Frustrating spins 1/2 and 3/2 on a pair of butterflies linked at the bodies

Sites 1, 2, 5, 6 have spin s = 3/2; sites 3, 4, 7, 8 have spin s = 1/2. H = Σ J Sᵢ·Sⱼ over 12 bonds:
J = 3 on 1–3, 1–4, 2–3, 2–4, 5–7, 5–8, 6–7, 6–8
J = 1 on 1–5, 2–6
J = x on 1–2, 5–6
As x rises from 0, bound the first point x* at which the ground state's total spin changes.

Bounds are rounded outwards (lower ones down, upper ones up), and the intercepts and slopes of the states' lines are rounded up.

Write H = A + xB. For x ≤ 0, Lieb–Mattis applies to the sublattices {1,2,7,8} and {3,4,5,6}, of spins 2×3/2 + 2×1/2 = 4 and 2×1/2 + 2×3/2 = 4, so S = 0. Let E be the lowest energy with S = 0, and F that of the other 8 sectors. Certified diagonalization (<0.1 s) gives, at x = 0:
S | multiplets | energy ≥ | slope ⟨B⟩ ≤
0 | 46 | −29.652 | 4.300
1 | 120 | −28.792 | 4.343
2 | 152 | −27.073 | 4.407
3 | 140 | −24.470 | 4.474
The 5 sectors left out have energy ≥ −20.919.

Split B into solvable pieces:
  S₁·S₂ ≥ −(3/2)×(3/2 + 1) = −3.75; likewise S₅·S₆
So B ≥ −2×3.75 = −7.5. By Weyl, F ≥ −28.792 − 7.5x while E's state at x = 0 gives E ≤ −29.651 + 4.3x, so x* ≥ 0.859/11.8 ≥ 0.0727.

E and F are concave, so they lie above their chords and below their states' lines ⟨A⟩ + x⟨B⟩. The spin holds while one of E's lines is under F's chords, and has changed once one of F's lines is under E's chords.
x = 2: E ≥ −26.329 with line −19.511 − 3.408x, and F ≥ −24.824 (S = 1) with line −19.259 − 2.781x.
  −29.651 + 4.3x minus F's chord is −0.859 at 0 and 3.773 at 2, so x* ≥ 2×0.859/4.632 ≥ 0.37.
x = 1: E ≥ −25.719 with line −28.703 + 2.985x, and F ≥ −24.712 (S = 1) with line −28.145 + 3.435x.
  [0, 1] is safe: at worst, where two of E's lines meet at 0.948/1.315, −26.551 < −25.851.
  −28.703 + 2.985x minus F's chord is −1.006 at 1 and 2.091 at 2, so x* ≥ 1 + 1×1.006/3.097 ≥ 1.32.
x = 1.5: E ≥ −25.128 with line −23.657 − 0.98x, and F ≥ −23.819 (S = 1) with line −22.177 − 1.094x.
  [1, 1.5] is safe: at worst, where two of E's lines meet at 5.046/3.965, −24.904 < −24.226.
  [1.5, 2] is safe: at worst, where two of E's lines meet at 4.146/2.428, −25.330 < −24.237.

So S = 0 for every x up to 2, and x* is larger, if it exists. Classical spins start to cant near 1.00. Further diagonalization finds a ground state with S = 0 at x = 3, 5 and 10.